An image state outside a dielectric in a pressing field

The image charge is 0.5, and its plane lies β = 0.5 behind the wall, so v = 0.125/(z + 0.5). In atomic units H = −½ d²/dz² + V on the continuum z > 0, with a hard wall at 0 and V = −v + 0.0001z. Enclose E, the lowest level.

Bounds are rounded outwards (lower ones down, upper ones up), and coefficients so as to lower each tangent and raise the parabola. Gaps and percentages come from the printed numbers.

Near 0, v ≈ 0.25 − 0.5z, and far out v ≈ 0.125/z − 0.0625/z². Since V ≥ −0.125/z, the Coulomb level with no nodes, n = 1, gives E ≥ −0.125²/(2·1²) = −1/128. V is convex in 1/z, so it lies above its tangent at z = 8.6, 0.00096 − 0.1191/z. Hence E ≥ 0.00096 − 0.1191²/(2·1²) ≥ −0.00614. V is concave in z², so it lies below the parabola −0.01044 + 0.00001748z² that touches at z = 16. Its frequency is ω = √0.00003496, so E ≤ −0.01044 + 1.5ω ≤ −0.00157.

The positive function ψ = z (z + 5.2)^(0.2964) exp(−0.134z) has
  Hψ/ψ = V − 0.008978 + 0.077/z + 0.0967176/(z + 5.2) + 0.10427352/(z + 5.2)².
Interval arithmetic shows that this exceeds −0.00541 everywhere, so by Barta's theorem E does too.
Some values, each from the unrounded v:
z | z·v | V | tangent | parabola | Hψ/ψ
0.4 | 0.0556 | −0.139 | −0.297 | −0.0104 | 0.0653
1 | 0.0833 | −0.0832 | −0.118 | −0.0104 | 0.00310
3 | 0.107 | −0.0354 | −0.0387 | −0.0103 | −0.00538
6 | 0.115 | −0.0186 | −0.0189 | −0.00981 | −0.00531
9 | 0.118 | −0.0123 | −0.0123 | −0.00902 | −0.00535
10 | 0.119 | −0.0109 | −0.0110 | −0.00869 | −0.00537
20 | 0.122 | −0.00410 | −0.00500 | −0.00345 | −0.00522
30 | 0.123 | −0.00110 | −0.00301 | 0.00529 | −0.00468
60 | 0.124 | 0.00393 | −0.00103 | 0.0525 | −0.00225

Temple's E ≥ ⟨H⟩ − variance/(ρ − ⟨H⟩) needs a floor ρ under all but one level. The tangent at z = 23, with n = 2, gives 0.004486 − 0.1727²/(2·2²) ≥ 0.000757. That is used as ρ. The trial φ = z (1 + 0.18z)exp(−0.18z) has Hφ = z (0.0486 − 0.002916z)exp(−0.18z) + Vφ, so ⟨H⟩ ≈ 0.00694 − 0.01328 + 0.00119 = −0.00515, the first term being kinetic, with variance 9.96e-6. Subtracting 9.96e-6/0.00591 gives E ≥ −0.0069.

Lehmann's and Ritz's bounds from z (1 + αz)exp(−αz), with a geometric sequence of α chosen afresh in each row. The moments (uncertified) are Ritz's, and the variance is that of the mixture with the highest Temple bound. Gaps are relative to the last ⟨v⟩.
functions | first α | ratio | ⟨z⟩ | ⟨v⟩ | variance | lower | upper | gap/⟨v⟩ | seconds, given the α
1 | 0.18 | – | 11.9 | 0.0133 | 1.0e-5 | −0.0069 | −0.0051 | 0.14 | 0.01
2 | 0.17 | 3 | 12.2 | 0.0133 | 7.2e-7 | −0.00535 | −0.00522 | 0.0098 | 0.01
3 | 0.17 | 3 | 12.2 | 0.0133 | 1.0e-7 | −0.005240 | −0.005222 | 0.0014 | 0.02
5 | 0.08 | 2 | 12.5 | 0.0132 | 2.4e-8 | −0.0052321 | −0.0052282 | 3.0e-4 | 0.02
8 | 0.04 | 2 | 12.5 | 0.0132 | 5.3e-10 | −0.005228324 | −0.005228253 | 5.4e-6 | 0.03
12 | 0.03 | 1.5 | 12.5 | 0.0132 | 1.5e-10 | −0.005228296 | −0.005228270 | 2.0e-6 | 0.05
17 | 0.09 | 1.3 | 12.5 | 0.0132 | 8.3e-13 | −0.00522827065 | −0.00522827052 | 9.8e-9 | 0.06

So −0.00522827065 ≤ E ≤ −0.00522827052. Half of the variance comes from z < 1.2 with one function, and from z < 86 with 17. Relative to ⟨v⟩, the earlier lower bounds fall short of the best upper one by 20% (Coulomb), 6.9% (tangent) and 1.4% (Barta).

Varying β:
β | tangent | parabola | lower | upper
0.175 | −0.0067 | −0.00173 | −0.006041 | −0.006040
0.35 | −0.00637 | −0.00164 | −0.005567 | −0.005566
0.5 | −0.00614 | −0.00157 | −0.005229 | −0.005228
0.7 | −0.00584 | −0.00148 | −0.004845 | −0.004844
1.4 | −0.00499 | −0.00118 | −0.003856 | −0.003855